A ferromagnet with one antiferromagnetic bond on a graph of six sites and nine bonds

For spins ½, Dᵢⱼ = 1/4 − Sᵢ·Sⱼ projects a pair on its singlet. Up to which K is the polarized state, of energy 0, a ground state?
  (a) H = 3D₁₂ + 3D₁₃ + 3D₁₄ + D₂₄ + D₃₄ + D₃₅ + D₄₆ + 4D₅₆ − K·D₂₅
  (b) H = D₁₂ + D₁₃ + D₁₄ + D₂₅ + D₃₄ + D₃₅ + 3D₄₆ + D₅₆ − K·D₂₄
  (c) H = 2D₁₂ + 2D₁₃ + 2D₂₄ + 4D₂₅ + 2D₃₄ + 4D₃₅ + 4D₄₆ + D₅₆ − K·D₁₄
  (d) H = 4D₁₂ + 4D₁₃ + 4D₂₄ + 4D₂₅ + 4D₃₄ + 4D₃₅ + 3D₄₆ + 3D₅₆ − K·D₁₄

Bounds are rounded outwards (lower ones down, upper ones up).

(a) By the octopus inequality of Caputo, Liggett and Richthammer, a star of positive couplings obeys Σᵢ JᵢDₖᵢ ≥ Σ JᵢJⱼDᵢⱼ/ΣJ, summed over the pairs of its ends, just as a star of conductances equals a mesh. Remove sites 6, 1, 3 and 4 in turn:
  D₄₆ + 4D₅₆ ≥ (4/5)D₄₅
  3D₁₂ + 3D₁₃ + 3D₁₄ ≥ D₂₃ + D₂₄ + D₃₄, making 2D₂₄ and 2D₃₄
  D₂₃ + 2D₃₄ + D₃₅ ≥ (1/2)D₂₄ + (1/4)D₂₅ + (1/2)D₄₅, making (5/2)D₂₄ and (13/10)D₄₅
  (5/2)D₂₄ + (13/10)D₄₅ ≥ (65/76)D₂₅, making (21/19)D₂₅
So H ≥ (21/19 − K)D₂₅, whatever the number of flipped spins.

One flipped spin with amplitudes cᵢ has 2⟨ψ|Dᵢⱼ|ψ⟩ = (cᵢ − cⱼ)². Take the network's voltages, in reverse order: c₂ = 114, c₅ = 0,
  c₄ = (25c₂ + 13c₅)/38 = 75
  c₃ = (2c₄ + c₅ + c₂)/4 = 66
  c₁ = (c₂ + c₃ + c₄)/3 = 85
  c₆ = (c₄ + 4c₅)/5 = 15
Then 2⟨ψ|H|ψ⟩ = 3·29² + 3·19² + 3·10² + 39² + 9² + 66² + 60² + 4·15² − 114²K = 14364 − 12996K. The threshold is exactly K = 21/19 ≈ 1.1053.

Subtracting the mean of c leaves this unchanged, and makes the squared norm 30427 − 355²/6 = 56537/6. At K = 2, then, the ground-state energy is at least 21/19 − 2 = −17/19 ≥ −0.8948 and at most (14364 − 25992)/(2·(56537/6)) ≤ −0.6170. Numerically (uncertified) it is −0.664.

(b) Remove sites 6, 1, 3 and 5 in turn:
  3D₄₆ + D₅₆ ≥ (3/4)D₄₅
  D₁₂ + D₁₃ + D₁₄ ≥ (1/3)D₂₃ + (1/3)D₂₄ + (1/3)D₃₄, making (4/3)D₃₄
  (1/3)D₂₃ + (4/3)D₃₄ + D₃₅ ≥ (1/6)D₂₄ + (1/8)D₂₅ + (1/2)D₄₅, making (1/2)D₂₄, (9/8)D₂₅ and (5/4)D₄₅
  (9/8)D₂₅ + (5/4)D₄₅ ≥ (45/76)D₂₄, making (83/76)D₂₄
So H ≥ (83/76 − K)D₂₄.

The voltages are c₂ = 76, c₄ = 0,
  c₅ = (9c₂ + 10c₄)/19 = 36
  c₃ = (4c₄ + 3c₅ + c₂)/8 = 23
  c₁ = (c₂ + c₃ + c₄)/3 = 33
  c₆ = (3c₄ + c₅)/4 = 9
Then 2⟨ψ|H|ψ⟩ = 43² + 10² + 33² + 40² + 23² + 13² + 3·9² + 27² − 76²K = 6308 − 5776K. The threshold is exactly K = 83/76 ≈ 1.0921.

The squared norm becomes 8771 − 177²/6 = 7099/2. At K = 2, then, the ground-state energy is at least 83/76 − 2 = −69/76 ≥ −0.9079 and at most (6308 − 11552)/(2·(7099/2)) = −5244/7099 ≤ −0.7386. Numerically it is −0.770.

(c) Remove sites 6, 2, 3 and 5 in turn:
  4D₄₆ + D₅₆ ≥ (4/5)D₄₅
  2D₁₂ + 2D₂₄ + 4D₂₅ ≥ (1/2)D₁₄ + D₁₅ + D₄₅, making (9/5)D₄₅
  2D₁₃ + 2D₃₄ + 4D₃₅ ≥ (1/2)D₁₄ + D₁₅ + D₄₅, making D₁₄, 2D₁₅ and (14/5)D₄₅
  2D₁₅ + (14/5)D₄₅ ≥ (7/6)D₁₄, making (13/6)D₁₄
So H ≥ (13/6 − K)D₁₄.

The voltages are c₁ = 24, c₄ = 0,
  c₅ = (7c₄ + 5c₁)/12 = 10
  c₃ = (c₁ + c₄ + 2c₅)/4 = 11
  c₂ = (c₁ + c₄ + 2c₅)/4 = 11
  c₆ = (4c₄ + c₅)/5 = 2
Then 2⟨ψ|H|ψ⟩ = 2·13² + 2·13² + 2·11² + 4·1² + 2·11² + 4·1² + 4·2² + 8² − 24²K = 1248 − 576K. The threshold is exactly K = 13/6 ≈ 2.1667.

The squared norm becomes 922 − 58²/6 = 1084/3. At K = 3, then, the ground-state energy is at least 13/6 − 3 = −5/6 ≥ −0.8334 and at most (1248 − 1728)/(2·(1084/3)) = −180/271 ≤ −0.6642. Numerically it is −0.690.

(d) Remove sites 6, 2, 3 and 5 in turn:
  3D₄₆ + 3D₅₆ ≥ (3/2)D₄₅
  4D₁₂ + 4D₂₄ + 4D₂₅ ≥ (4/3)D₁₄ + (4/3)D₁₅ + (4/3)D₄₅, making (17/6)D₄₅
  4D₁₃ + 4D₃₄ + 4D₃₅ ≥ (4/3)D₁₄ + (4/3)D₁₅ + (4/3)D₄₅, making (8/3)D₁₄, (8/3)D₁₅ and (25/6)D₄₅
  (8/3)D₁₅ + (25/6)D₄₅ ≥ (200/123)D₁₄, making (176/41)D₁₄
So H ≥ (176/41 − K)D₁₄.

The voltages are c₁ = 41, c₄ = 0,
  c₅ = (25c₄ + 16c₁)/41 = 16
  c₃ = (c₁ + c₄ + c₅)/3 = 19
  c₂ = (c₁ + c₄ + c₅)/3 = 19
  c₆ = (c₄ + c₅)/2 = 8
Then 2⟨ψ|H|ψ⟩ = 4·22² + 4·22² + 4·19² + 4·3² + 4·19² + 4·3² + 3·8² + 3·8² − 41²K = 7216 − 1681K. The threshold is exactly K = 176/41 ≈ 4.2927.

The squared norm becomes 2723 − 103²/6 = 5729/6. At K = 5, then, the ground-state energy is at least 176/41 − 5 = −29/41 ≥ −0.7074 and at most (7216 − 8405)/(2·(5729/6)) = −3567/5729 ≤ −0.6226. Numerically it is −0.635.